Periodic minorants for the fluxonium potential 2φ² − 16 cos φ + 8 cos 2φ

A Josephson junction shunted by an inductor, at zero flux, has H = 4n² + V in units of its charging energy, with V = 2φ² − 16 cos φ + 8 cos 2φ. Here n = −i d/dφ, and φ runs over the whole line. Bound the two lowest levels, E₀ and E₁.

Bounds, including those on π² and E₁ − E₀, are rounded outwards (lower ones down, upper ones up). Gaps come from the printed numbers.

Replacing the cosines by −24 leaves an oscillator of frequency √32, so E₀ ≥ −21.18 and E₁ ≥ −15.52. To do better, take a whole number M, put z = cos(φ/M), and keep the first J of the positive terms in φ² = M²[2(1 − z) + (1/3)(1 − z)² + (4/45)(1 − z)³ + …], for |φ| ≤ πM. Neumann cuts at ±πM only lower the levels, so in each parity the lesser of the inner level and the least V outside is a lower bound. With M = 2, V > 54.4 outside, as π² > 9.8, and J = 1 gives V ≥ 64z⁴ − 96z² − 16z + 40 inside. The inner problem's lowest even and odd states ψ have the sign of a factor G, so μₜ = ∫zᵗGψ dφ are moments of a positive measure (Handy and Bessis). Write (H − E)Gh(z) = GR, with primes for d/dz. Then ∫GRψ dφ = 0 is their recursion.
For E₀, with G = 1 and μ₀ = 1:
  R = (z² − 1)h″ + zh′ + (64z⁴ − 96z² − 16z + 40 − E)h
  64μₜ₊₄ − 96μₜ₊₂ − 16μₜ₊₁ + [(t² + 40) − E]μₜ − t(t − 1)μₜ₋₂ = 0
  μ₄ = (−40 + E + 16μ₁ + 96μ₂)/64
  μ₅ = (−41μ₁ + Eμ₁ + 16μ₂ + 96μ₃)/64
  μ₆ = (−116 + 3E + 48μ₁ + 200μ₂ + 2Eμ₂ + 32μ₃)/128
At E = −6.86,
  h = −z⁶ + 3.5z⁴ − 3.66z³ + 1.958z² − 0.528z + 0.0872
  h′ = −6z⁵ + 14z³ − 10.98z² + 3.916z − 0.528
  h″ = −30z⁴ + 42z² − 21.96z + 3.916
  R = −64z¹⁰ + 320z⁸ − 218.24z⁷ − 293.548z⁶ + 261.568z⁵ + 126.1828z⁴ − 185.0876z³ + 57.66068z² − 4.70528z + 0.170192
R is positive for −1 < z < 1, with minimum 5.0×10⁻⁴ at z ≈ 0.906. As h > 0 too, the local energy E + R/h exceeds E, and E₀ > −6.86 (Barta).
For E₁, with G = sin(φ/4) and μ₀ = 1:
  R = (z² − 1)h″ + (2z + 1)h′ + (64z⁴ − 96z² − 16z + 40.25 − E)h
  64μₜ₊₄ − 96μₜ₊₂ − 16μₜ₊₁ + [0.25(4t² + 4t + 161) − E]μₜ + tμₜ₋₁ − t(t − 1)μₜ₋₂ = 0
  μ₄ = (−161 + 4E + 64μ₁ + 384μ₂)/256
  μ₅ = (−4 − 169μ₁ + 4Eμ₁ + 64μ₂ + 384μ₃)/256
  μ₆ = (−467 + 12E + 176μ₁ + 782μ₂ + 8Eμ₂ + 128μ₃)/512
At E = −0.6,
  h = −z⁸ + 1.4z⁶ + 0.4z⁴ + 0.27z² − 0.041z + 0.0165
  h′ = −8z⁷ + 8.4z⁵ + 1.6z³ + 0.54z − 0.041
  h″ = −56z⁶ + 42z⁴ + 4.8z² + 0.54
  R = −64z¹² + 185.6z¹⁰ + 16z⁹ − 221.65z⁸ − 30.4z⁷ + 150.87z⁶ − 0.624z⁵ − 42.524z⁴ + 1.216z³ + 6.9215z² − 1.48085z + 0.093025
R is positive for −1 < z < 1, with minimum 0.0020 at z ≈ 0.822. Also h > 0, so E₁ > −0.6.

The table has the best bounds found for other M and J too, each with an exactly checked h. Diagonalization guides the choice of M, E and the highest moment, and the times leave out the lower orders run first. The gap is from E₀'s lower bound to its best upper bound, which is given below, relative to E₁ − E₀ ≈ 6.33.

M | J | highest moment in either parity | E₀ ≥ | E₁ ≥ | gap | seconds
2 | 1 | 20 | −6.766 | −0.53 | 0.0064 | 0.3
2 | 2 | 20 | −6.7285 | −0.410 | 4.8×10⁻⁴ | 0.4
3 | 1 | 32 | −6.744 | −0.454 | 0.0029 | 1
3 | 3 | 32 | −6.725521 | −0.39865 | 5.3×10⁻⁶ | 1
4 | 4 | 40 | −6.72548783 | −0.3985093 | 6.5×10⁻⁸ | 3
5 | 8 | 48 | −6.725487453 | −0.39850706 | 5.4×10⁻⁹ | 6

For M = 3 and J = 3 the potential is 256z⁶ − 384z⁴ − 65.6z³ + 154.8z² − 4.8z + 35.6. Moments up to z⁸, z¹², z¹⁶, z²⁰, z²⁴ and z³² give E₀ ≥ −8.5, −6.96, −6.759, −6.72635, −6.72575 and −6.725521.

From above, a Gaussian of variance v, and φ times it, have the energies
  1/v + 2v − 16 exp(−0.5v) + 8 exp(−2v)
  3/v + 6v − 16(1 − v) exp(−0.5v) + 8(1 − 4v) exp(−2v)

oscillator states of each parity | v | E₀ ≤ | E₁ ≤
1 | 0.5 | −6.51 | −0.17
4 | 0.4 | −6.72495 | −0.39822
12 | 0.4 | −6.725487416 | −0.39850644
45 | 0.3 | −6.725487419 | −0.39850645

So the best bounds put the transition energy E₁ − E₀ in [6.326980359, 6.326981003].